3 spin-polarized fermions with linear attraction and Coulomb repulsion in 2D

In the 2D continuum (ħ = 1), 3 spin-polarized fermions have H = Σ pᵢ²/2 + Σ (1/rᵢⱼ + rᵢⱼ), with 3 pairs. Bound the lowest energy E at zero total momentum.

Final and intermediate bounds are rounded outwards (lower ones down, upper ones up), with their coefficients rounded in the safe direction. Gaps come from the printed numbers.

1. Hall and Post's identity. At zero total momentum Σ pᵢ² = Σ (pᵢ − pⱼ)²/3, so H is 2/3 of a sum over pairs of h = −∇² + 3/(2r) + 3r/2. All 3 pairs are odd in r.

2. A Coulomb envelope. Positive powers of r are convex in 1/r, so they lie above their tangents, and −∇² − g/r ≥ −g²/(2ℓ + 1)² at angular momentum ℓ.
Touching at r = 1.67, h ≥ −∇² + 5.01 − 2.68335/r ≥ 5.01 − 2.68335²/9 ≥ 4.2099 for odd pairs.
So E ≥ 2·4.2099 ≥ 8.419.

3. Local energies. If φu > 0 and Q = r(h − ε)(φu)/φ ≥ 0, then h ≥ ε at that angular momentum, by Barta's inequality. The polynomial u is the series solution of Q = 0, cut off and rounded down.
Odd pairs are lowest at ℓ = 1.
ε = 4.4, φ = r·exp(−1.3r): Q = −ru″ − (3 − 2.6r)u′ + (5.4 − 6.09r + 1.5r²)u.
Then u = 1 + 1.8r gives Q ≥ 8.31r − 9.47r² + 2.7r³ ≥ 0, as 9.47² ≤ 4·8.31·2.7.
ε = 4.61, φ = r·exp(−2r): Q = −ru″ − (3 − 4r)u′ + (7.5 − 8.61r + 1.5r²)u.
Then u = 1 + 2.5r + 2.517r² + 1.265r³ gives Q ≥ 0.004r + 0.0135r² + 6.7461r³ − 7.1162r⁴ + 1.8975r⁵ ≥ 0, as 7.1162² ≤ 4·6.7461·1.8975.
ε = 4.67, φ = r·exp(−2.3r): Q = −ru″ − (3 − 4.6r)u′ + (8.4 − 9.96r + 1.5r²)u.
Then u = 1 + 2.8r + 3.30r² + 2.11r³ + 0.757r⁴ gives Q ≥ 0.04r + 0.042r² + 0.006r³ + 4.222r⁴ − 4.375r⁵ + 1.135r⁶ ≥ 0, as 4.375² ≤ 4·4.222·1.135.
ε = 4.72, φ = r·exp(−2.8r): Q = −ru″ − (3 − 5.6r)u′ + (9.9 − 12.56r + 1.5r²)u.
Then u = 1 + 3.3r + 4.823r² + 4.121r³ + 2.266r⁴ + 0.8190r⁵ + 0.1825r⁶ gives Q ≥ 0.006r + 0.0023r² + 0.01982r³ + 0.00154r⁴ + 0.00064r⁵ + 1.0511r⁶ − 1.0637r⁷ + 0.27375r⁸ ≥ 0, as 1.0637² ≤ 4·1.0511·0.27375.
The first polynomial gives E ≥ 2·4.4 = 8.8, and the last E ≥ 2·4.72 = 9.44.

4. A trial state. Fill the unit oscillator's orbitals, labelled by right and left circular quanta: (0,0) (1,0) (0,1) for all spins parallel. The pair distribution follows from the form factors ⟨a|e^(ik·r)|b⟩, quoted without e^(−x/2), where x = k²/2. Each mode contributes the Laguerre polynomial Lₙ(y) on the diagonal, and the squared modulus (m!/n!)y^(n−m)[Lₘ^(n−m)(y)]² between m < n quanta, with y = x/2. The squared form factors between different orbitals are x/2 for (0,0)(1,0), (0,0)(0,1); x²/4 for (1,0)(0,1).
The diagonal form factors sum to 3 − x, whose square is 9 − 6x + x².
Exchange removes the sum of all squared moduli, 3 + x².
Halving the rest, Σ⟨e^(ik·rᵢⱼ)⟩ = (3 − 3x)e^(−x). By Fourier transformation, xʲe^(−x) adds to ⟨rˢ⟩ the Gaussian's value times (−s/2)(1 − s/2)…(j − 1 − s/2).
In Σ⟨1/rᵢⱼ⟩ the powers of x count as 1, 1/2 times √(π/2), which gives (3 − 3/2)·√(π/2) ≤ 1.8800.
In Σ⟨rᵢⱼ⟩ the powers of x count as 1, −1/2 times √(π/2), which gives (3 + 3/2)·√(π/2) ≤ 5.6400.
No particle can lose a quantum, so the centre of mass is in its ground state, and the relative motion has the oscillator energy 2 + 2 = 4, half of it kinetic.

5. The upper bound. Stretching that state by t gives ⟨H⟩ ≤ 2/t² + 1.88/t + 5.64t. At t = 1.02, E ≤ 9.519.

Result: 9.44 ≤ E ≤ 9.519. Relative to the trial state's kinetic energy, 2/1.02² ≈ 1.92, the gaps are 57.3% (Coulomb envelope), 37.4% (first polynomial) and 4.1% (last polynomial). The pair's numerical solution, which guided each ε, would give 9.513 (uncertified).

Second case. 3 spin-polarized fermions have H = Σ pᵢ²/2 + Σ (2/rᵢⱼ + rᵢⱼ), with 3 pairs.

1. Hall and Post's identity. At zero total momentum Σ pᵢ² = Σ (pᵢ − pⱼ)²/3, so H is 2/3 of a sum over pairs of h = −∇² + 3/r + 3r/2. All 3 pairs are odd in r.

2. A Coulomb envelope.
Touching at r = 1.9, h ≥ −∇² + 5.7 − 2.415/r ≥ 5.7 − 2.415²/9 ≥ 5.05197 for odd pairs.
So E ≥ 2·5.05197 ≥ 10.1039.

3. Local energies.
Odd pairs are lowest at ℓ = 1.
ε = 5.2, φ = r·exp(−1.1r): Q = −ru″ − (3 − 2.2r)u′ + (6.3 − 6.41r + 1.5r²)u.
Then u = 1 + 2.1r gives Q ≥ 11.44r − 11.97r² + 3.15r³ ≥ 0, as 11.97² ≤ 4·11.44·3.15.
ε = 5.33, φ = r·exp(−1.5r): Q = −ru″ − (3 − 3r)u′ + (7.5 − 7.58r + 1.5r²)u.
Then u = 1 + 2.5r + 2.33r² gives Q ≥ 0.03r + 14.00r² − 13.92r³ + 3.495r⁴ ≥ 0, as 13.92² ≤ 4·14.00·3.495.
ε = 5.49, φ = r·exp(−2.2r): Q = −ru″ − (3 − 4.4r)u′ + (9.6 − 10.33r + 1.5r²)u.
Then u = 1 + 3.2r + 4.30r² + 3.17r³ + 1.36r⁴ gives Q ≥ 0.07r + 0.014r² + 0.017r³ + 10.69r⁴ − 9.294r⁵ + 2.04r⁶ ≥ 0, as 9.294² ≤ 4·10.69·2.04.
ε = 5.57, φ = r·exp(−2.7r): Q = −ru″ − (3 − 5.4r)u′ + (11.1 − 12.86r + 1.5r²)u.
Then u = 1 + 3.7r + 6.023r² + 5.721r³ + 3.511r⁴ + 1.436r⁵ + 0.3779r⁶ gives Q ≥ 0.006r + 0.0067r² + 0.01352r³ + 0.01214r⁴ + 0.00244r⁵ + 3.2381r⁶ − 2.7058r⁷ + 0.56685r⁸ ≥ 0, as 2.7058² ≤ 4·3.2381·0.56685.
The first polynomial gives E ≥ 2·5.2 = 10.4, and the last E ≥ 2·5.57 = 11.14.

4. A trial state. As in the last case.

5. The upper bound. Stretching that state by t gives ⟨H⟩ ≤ 2/t² + 3.76/t + 5.64t. At t = 1.14, E ≤ 11.2668.

Result: 11.14 ≤ E ≤ 11.2668. Relative to the trial state's kinetic energy, 2/1.14² ≈ 1.54, the gaps are 75.5% (Coulomb envelope), 56.3% (first polynomial) and 8.2% (last polynomial). The pair's numerical solution would give 11.2303 (uncertified).

Third case. 3 spin-polarized fermions have H = Σ pᵢ²/2 + Σ (4/rᵢⱼ + rᵢⱼ), with 3 pairs.

1. Hall and Post's identity. At zero total momentum Σ pᵢ² = Σ (pᵢ − pⱼ)²/3, so H is 2/3 of a sum over pairs of h = −∇² + 6/r + 3r/2. All 3 pairs are odd in r.

2. A Coulomb envelope.
Touching at r = 2.3, h ≥ −∇² + 6.9 − 1.935/r ≥ 6.9 − 1.935²/9 ≥ 6.48397 for odd pairs.
So E ≥ 2·6.48397 ≥ 12.9679.

3. Local energies.
Odd pairs are lowest at ℓ = 1.
ε = 6.7, φ = r·exp(−1.3r): Q = −ru″ − (3 − 2.6r)u′ + (9.9 − 8.39r + 1.5r²)u.
Then u = 1 + 3.3r + 4.1r² gives Q ≥ 0.06r + 35.7r² − 29.5r³ + 6.15r⁴ ≥ 0, as 29.5² ≤ 4·35.7·6.15.
ε = 6.85, φ = r·exp(−2r): Q = −ru″ − (3 − 4r)u′ + (12 − 10.85r + 1.5r²)u.
Then u = 1 + 4r + 6.64r² + 6.06r³ + 3.30r⁴ gives Q ≥ 0.03r + 0.196r³ + 36.60r⁴ − 26.72r⁵ + 4.95r⁶ ≥ 0, as 26.72² ≤ 4·36.60·4.95.
ε = 6.97, φ = r·exp(−2.4r): Q = −ru″ − (3 − 4.8r)u′ + (13.2 − 12.73r + 1.5r²)u.
Then u = 1 + 4.4r + 8.30r² + 8.98r³ + 6.19r⁴ + 2.81r⁵ + 0.816r⁶ gives Q ≥ 0.07r + 0.028r² + 0.229r³ + 0.3406r⁴ + 0.0353r⁵ + 7.785r⁶ − 6.173r⁷ + 1.224r⁸ ≥ 0, as 6.173² ≤ 4·7.785·1.224.
The first polynomial gives E ≥ 2·6.7 = 13.4, and the last E ≥ 2·6.97 = 13.94.

4. A trial state. As in the last case.

5. The upper bound. Stretching that state by t gives ⟨H⟩ ≤ 2/t² + 7.52/t + 5.64t. At t = 1.36, E ≤ 14.2812.

Result: 13.94 ≤ E ≤ 14.2812. Relative to the trial state's kinetic energy, 2/1.36² ≈ 1.08, the gaps are 122% (Coulomb envelope), 81.6% (first polynomial) and 31.6% (last polynomial). The pair's numerical solution would give 14.1165 (uncertified).